How much charge puts NeH¹⁰⁺'s 4fφ level at −32/9?

An electron in ℝ³ has H = −½Δ − λ(10/r_A + 1/r_B) in atomic units, with A and B fixed 1.5 apart. 4fφ is the lowest level with axial angular momentum 3. We enclose the coupling λ at which its energy is −32/9.

Bounds are rounded outwards (lower ones down, upper ones up), and the denominator ⟨P·WP⟩ is rounded down. Gaps come from the printed bounds.

Put ξ = (r_A+r_B)/1.5, η = (r_B−r_A)/1.5 and ψ = (x+iy)³e^(−2ξ)P(ξ,η), with AB along z. Times 2r_Ar_B, the equation becomes LP = λWP, with W = 16.5ξ + 13.5η ≥ 3 and
LP = −(ξ²−1)(P_ξξ − 4P_ξ) − 8ξ(P_ξ − 2P) − (1−η²)(P_ηη − 4P) + 8ηP_η.
L is symmetric for the weight [(ξ²−1)(1−η²)]³e^(−4ξ), under which ξ and η are independent, with ⟨ξ⟩ = 2141/940, ⟨ξ²⟩ = 2611/470, ⟨η²⟩ = 1/9, ⟨η⁴⟩ = 1/33, ⟨η⁶⟩ = 5/429, ⟨η⁸⟩ = 7/1287 and ⟨η¹⁰⟩ = 7/2431.

λ is the lowest eigenvalue of this problem, and Temple's bound needs a floor ρ under the second. The values of 1/λ are the eigenvalues of the attraction relative to −½Δ + 32/9. For one charge Z they are (3/8)Z times 1/4 (once), 1/5, 1/6, …, from hydrogen's levels at m = 3. By Weyl's inequality, the sum's second is at most A's second plus B's first. So 1/λ₂ ≤ (15/4)(1/5) + (3/8)(1/4), and ρ = 32/27 will do. Adding the two top ones already gives λ ≥ 32/33.

L acts as
L(1) = 4 + 16ξ − 4η²,
L(η) = 12η + 16ξη − 4η³,
L(η²) = −2 + 22η² + 16ξη² − 4η⁴,
L(η³) = −6η + 34η³ + 16ξη³ − 4η⁵,
so P = 3 + 5η + 4η² + η³ has LP = 4 + 48ξ + 54η + 80ξη + 76η² + 64ξη² + 14η³ + 16ξη³ − 16η⁴ − 4η⁵ and WP = 49.5ξ + 40.5η + 82.5ξη + 67.5η² + 66ξη² + 54η³ + 16.5ξη³ + 13.5η⁴.
Then ⟨P·LP⟩/⟨P·WP⟩ ≈ 635.318/637.966, the mean, is between 0.9958 and 0.9959, so λ ≤ 0.9959. The residual f = LP − WP is
4 − 1.5ξ + 13.5η − 2.5ξη + 8.5η² − 2ξη² − 40η³ − 0.5ξη³ − 29.5η⁴ − 4η⁵.
Averaged over η, f² is about 24.18 − 14.71ξ + 3.811ξ², and its exact coefficients give ⟨f²⟩ ≤ 11.9. The variance is at most ⟨f²/W⟩/⟨P·WP⟩, and W ≥ 3 puts that under 11.9/(3×637.966) ≤ 0.00622. Temple's bound, mean − variance/(ρ − mean), is λ ≥ 0.9958 − 0.00622/(32/27 − 0.9959) ≥ 0.962, still short of 32/33.

Goerisch's device recovers what W ≥ 3 wastes: for any polynomial w, ⟨f²/W⟩ ≤ 2⟨fw⟩ − ⟨Ww²⟩ + ⟨(f−Ww)²⟩/3. From 3.97 at w = 0, the best w of degrees (0,1) in ξ and η gives 3.23 (λ ≥ 0.9690), (1,2) gives 2.17 (λ ≥ 0.9778), (1,4) gives 0.332 (λ ≥ 0.9930), (2,6) gives 0.288 (λ ≥ 0.9934) and (4,8) gives 0.280 (λ ≥ 0.9934).

At w = 0, dropping any term but the 3 from 3 + 5η + 4η² + η³ leaves only λ ≤ 1.07 without 5η, [0.45, 1.01] without 4η² and [0.925, 0.997] without η³.

Lehmann's method maximizes Temple's bound over all P of given degrees in ξ and η, still with ρ = 32/27. The small w has the same degrees as P, and the large w, which the gap refers to, one more in ξ and two more in η. Each row raises whichever degree turns out to help more.
degrees | λ ≥ (small w) | λ ≥ (large w) | λ ≤ | gap/λ | time
(0,0) | none | 0.882 | 1.065 | 18% | 1 ms
(0,1) | 0.862 | 0.981 | 1.007 | 2.6% | 2 ms
(0,2) | 0.9729 | 0.9916 | 0.9962 | 0.46% | 3 ms
(0,3) | 0.98970 | 0.99406 | 0.99495 | 0.089% | 4 ms
(0,4) | 0.99219 | 0.99444 | 0.99487 | 0.043% | 6 ms
(1,4) | 0.994471 | 0.994687 | 0.994746 | 0.0059% | 20 ms
(2,4) | 0.994607 | 0.994711 | 0.994742 | 0.0031% | 40 ms
(2,5) | 0.9947153 | 0.9947337 | 0.9947387 | 0.00050% | 60 ms
(3,5) | 0.9947303 | 0.9947368 | 0.9947385 | 0.00017% | 0.1 s

By scaling, charges 10 and 1 at the distance 1.5λ have the energy (−32/9)/λ². By the virial theorem, distance times energy falls as they part, so NeH¹⁰⁺ at 1.5 has 4fφ below (−32/9)/0.994739 ≤ −3.574.